When does the well r/(1 + r)⁷ first bind in the s wave? Pointwise and averaged bounds

Take H = −∇² − g v(r) (ħ = 1, mass ½) in the continuum in three dimensions, with v(r) = r/(1 + r)⁷. Bound states with ℓ = 0 appear at g = g₁, g₂, …. Write the radial function at zero energy as f/r, and bound g₁ by iterating from f₀ = 1. Compare the start 1 − 1/(1 + r), and the case of v multiplied by 1/(1 + r)².

Bounds are rounded outwards (lower ones down, upper ones up), and Temple's parameter ρ is rounded down. Errors and gaps come from the printed numbers.

Let h = Gf be the bounded solution of −h″ = v f with h(0) = 0. G has a positive kernel and eigenvalues 1/gⱼ, so g₁ lies between the extremes of f/Gf for any positive f (Collatz–Wielandt). Put fₙ₊₁ = Gfₙ and y = 1 + r.

v f₀ = 1/y⁶ − 1/y⁷
f₁ = 1/60 − 1/(20y⁴) + 1/(30y⁵)
f₀/f₁ has its minimum 1/(1/60) = 60 at r = ∞, and diverges at r = 0. Indeed f₀ − 60f₁ = z⁴(3 − 2z) ≥ 0, with z = 1/y.
v f₁ = 1/(60y⁶) − 1/(60y⁷) − 1/(20y¹⁰) + 1/(12y¹¹) − 1/(30y¹²)
f₂ = 49/237600 − 1/(1200y⁴) + 1/(1800y⁵) + 1/(1440y⁸) − 1/(1080y⁹) + 1/(3300y¹⁰)
f₁/f₂ has its minimum (1/60)/(49/237600) = 3960/49 ≈ 80.816 at r = ∞, and has its maximum, from the slopes, (1/30)/(1/3300) = 110 at r = 0.
v f₂ = 49/(237600y⁶) − 49/(237600y⁷) − 1/(1200y¹⁰) + 1/(720y¹¹) − 1/(1800y¹²) + 1/(1440y¹⁴) − 7/(4320y¹⁵) + 73/(59400y¹⁶) − 1/(3300y¹⁷)
f₃ = 281/117936000 − 49/(4752000y⁴) + 49/(7128000y⁵) + 1/(86400y⁸) − 1/(64800y⁹) + 1/(198000y¹⁰) − 1/(224640y¹²) + 1/(112320y¹³) − 73/(12474000y¹⁴) + 1/(792000y¹⁵)
f₂/f₃ has its minimum (49/237600)/(281/117936000) = 267540/3091 ≈ 86.555 at r = ∞, and has its maximum, from the slopes, (1/3300)/(103/30888000) = 9360/103 ≈ 90.874 at r = 0. Then f₄ is found in the same way, but not written out.

G is symmetric, so aᵢ₊ⱼ = ∫₀^∞ v fᵢ fⱼ dr depends only on i + j, and each aₖ/aₖ₊₁ is a Rayleigh quotient above g₁.
a₀ = 1/5 − 1/6 = 1/30 ≈ 0.03333333
a₁ = 1/300 − 1/360 − 1/180 + 1/120 − 1/330 = 1/3300 ≈ 0.0003030303, a₀/a₁ = 110
a₂ = 103/30888000 ≈ 3.334628×10⁻⁶, a₁/a₂ = 9360/103 ≈ 90.87379
a₃ ≈ 3.7585738×10⁻⁸, a₂/a₃ = 46110834/519731 ≈ 88.72058
a₄ ≈ 4.2538834×10⁻¹⁰, a₃/a₄ ≈ 88.35630

Temple's inequality needs a number ρ ≤ g₂. Here Tr G = ∫ r v dr = 1/60 ≈ 0.016667, so g₁ ≤ a₁/a₂ ≤ 90.88 gives g₂ ≥ 1/(1/60 − 1/90.88) ≥ 176. With ρ = 176, g₁ ≥ (ρaₖ₊₁ − aₖ)/(ρaₖ₊₂ − aₖ₊₁) if the numerator is positive, and k = 0 gives about 0.0200000/0.000283864. The row for fₙ gives the extremes of fₙ₋₁/fₙ, and then Temple's lower and Rayleigh's upper bound from the unrounded moments up to a₂ₙ, each pair with its relative gap.

iterate | least ratio | greatest | gap/g₁ | Temple | Rayleigh | gap/g₁
f₁ | 60.0 | none | open | 70.4 | 90.9 | 23%
f₂ | 80.8 | 110.0 | 33% | 87.98 | 88.357 | 0.43%
f₃ | 86.5 | 90.9 | 5.0% | 88.261 | 88.2749 | 0.016%
f₄ | 87.90 | 88.73 | 0.94% | 88.27126 | 88.27178 | 0.00059%

A validated node count gives 88.271648 < g₁ < 88.271649, and g₂ ≈ 446.2. Measured from the middle of that interval, the last step divided the least ratio's error by 4.8 and Rayleigh's by 25. Knowing g₂ ≥ 446 would raise Temple's bound at f₂ to 88.2663, and cut its error from 0.33% to 0.0061%.

Starting instead from f₀ = 1 − 1/(1 + r):
v f₀ = 1/y⁶ − 2/y⁷ + 1/y⁸
f₁ = 1/140 − 1/(20y⁴) + 1/(15y⁵) − 1/(42y⁶)
f₀/f₁ has an interior minimum just above 84.1 at r ≈ 0.56, and has its maximum 1/(1/140) = 140 at r = ∞.
v f₁ = 1/(140y⁶) − 1/(140y⁷) − 1/(20y¹⁰) + 7/(60y¹¹) − 19/(210y¹²) + 1/(42y¹³)
f₂ = 131/1663200 − 1/(2800y⁴) + 1/(4200y⁵) + 1/(1440y⁸) − 7/(5400y⁹) + 19/(23100y¹⁰) − 1/(5544y¹¹)
f₁/f₂ has an interior minimum just above 87.6 at r ≈ 0.40, and has its maximum (1/140)/(131/1663200) = 11880/131 ≈ 90.687 at r = ∞.
a₀ = 1/5 − 1/2 + 3/7 − 1/8 = 1/280 ≈ 0.003571429
a₁ = 1/700 − 1/420 + 1/980 − 1/180 + 1/60 − 29/1540 + 1/105 − 1/546 = 127/3153150 ≈ 0.00004027718, a₀/a₁ = 45045/508 ≈ 88.67126
a₂ = 35201/77189112000 ≈ 4.560358×10⁻⁷, a₁/a₂ = 3108960/35201 ≈ 88.32022
So a₁/a₂ gives g₁ ≤ 88.321, an error of 0.056% instead of 3.0%, and f₁/f₂ lies between 87.60 and 90.7, a gap of 3.5% instead of 33%.

For v multiplied by 1/(1 + r)², from f₀ = 1:
v f₀ = 1/y⁸ − 1/y⁹
f₁ = 1/168 − 1/(42y⁶) + 1/(56y⁷)
f₀/f₁ has its minimum 1/(1/168) = 168 at r = ∞, and diverges at r = 0. Indeed f₀ − 168f₁ = z⁶(4 − 3z) ≥ 0, with z = 1/y.
v f₁ = 1/(168y⁸) − 1/(168y⁹) − 1/(42y¹⁴) + 1/(24y¹⁵) − 1/(56y¹⁶)
f₂ = 1/37440 − 1/(7056y⁶) + 1/(9408y⁷) + 1/(6552y¹²) − 1/(4368y¹³) + 1/(11760y¹⁴)
f₁/f₂ has its minimum (1/168)/(1/37440) = 1560/7 ≈ 222.86 at r = ∞, and has its maximum, from the slopes, (1/56)/(37/611520) = 10920/37 ≈ 295.14 at r = 0.
a₀ = 1/7 − 1/8 = 1/56 ≈ 0.01785714
a₁ = 1/1176 − 1/1344 − 1/546 + 1/336 − 1/840 = 37/611520 ≈ 0.00006050497, a₀/a₁ = 10920/37 ≈ 295.1351
a₂ = 5261/21471690240 ≈ 2.450203×10⁻⁷, a₁/a₂ = 1299144/5261 ≈ 246.9386
a₃ ≈ 1.0133784×10⁻⁹, a₂/a₃ ≈ 241.7856
a₄ ≈ 4.2055238×10⁻¹², a₃/a₄ ≈ 240.9637
Tr G = 1/168 ≈ 0.0059524 and g₁ ≤ a₁/a₂ ≤ 247 allow ρ = 525. Temple's quotient at f₂ is about (2.87003×10⁻⁷)/(1.19452×10⁻⁹), so the moments give 240.26 ≤ g₁ ≤ 240.97, while f₁/f₂ lies between 222 and 296. These gaps are 0.29% and 31% of the node count's g₁ ≈ 240.8.